The critical coupling of a confined well on the line

A particle on the line is kept in |x| < 1, with ∂ψ/∂n = −2ψ at |x| = 1. It has H = p² − λv, with ħ = 1 and v = (1 − 2|x|)². Enclose the coupling λ₁ above which it has a negative level.

Bounds are rounded outwards (lower ones down, upper ones up), and β is rounded up. Gaps and percentages come from the rounded numbers as printed.

The lowest state f is even, so work on 0 < x < 1. The wall sets f′(1) = −2f(1). Let G invert f ↦ −f″; here Gxⁿ = ((n + 4)/2 − xⁿ⁺²)/((n + 1)(n + 2)). Then 1/λ₁ is the top eigenvalue of the positive Birman–Schwinger operator K = Gv. The trace of K is (Gv)(0) = 1 − 5/3 + 1 = 1/3, so λ₁ ≥ 3.

For f > 0 and g = Kf, −g″ = vf, so Barta's inequality and the Rayleigh quotient of g give inf f/g ≤ λ₁ ≤ ∫vfg/∫vg². Integrals use ∫xⁿ = 1/(n + 1) with the weight.

With f = 2 − x², vf = 2 − 8x + 7x² + 4x³ − 4x⁴ and g = (1/60)h, where h = 35 − 60x² + 80x³ − 35x⁴ − 12x⁵ + 8x⁶.
  (35 − 60x² + 80x³ − 35x⁴ − 12x⁵ + 8x⁶)(f/g − 24/7) = 1020x²/7 − 1920x³/7 + 120x⁴ + 288x⁵/7 − 192x⁶/7 = x²(1 − x)[(192/7)x(x − 1/4)² + (984/7 − 948x/7)] + 36x²/7 ≥ 0
  ∫vfh = 70 − 140 + 125/3 + 195 − 254 + 96 + 61 − 76 + 148/9 + 8 − 32/11 = 1505/99
  ∫vh² = 1225 − 2450 + 700/3 + 5600 − 7610 + 3680/3 + 57520/7 − 11320 + 6625 − 790 − 15516/11 + 2488/3 − 64 − 512/7 + 256/15 = 14072/55
So λ₁ ≥ 24/7 > 3.42857 and λ₁ ≤ 60·(1505/99)/(14072/55) = 37625/10554 < 3.56500.

By the trace, K's other eigenvalues are at most 1/3 − 10554/37625 ≤ 0.053 = β. This f has ∫vf² = 4 − 8 + 4 + 4 − 3 − 2/3 + 4/7 = 19/21, and Temple's inequality for K gives λ₁ ≥ (∫vfg − β∫vf²)/(∫vg² − β∫vfg) = (301/1188 − 0.053·(19/21))/(1759/24750 − 0.053·(301/1188)) > 3.56361.

So 3.56361 ≤ λ₁ ≤ 3.56500, a gap of 0.039% of λ₁ itself. Numerically (uncertified) λ₁ ≈ 3.564223. On the same scale the lower bounds 3.00000, 3.42857 and 3.56361 miss it by 16%, 3.8% and 0.017%, and the upper by 0.022%.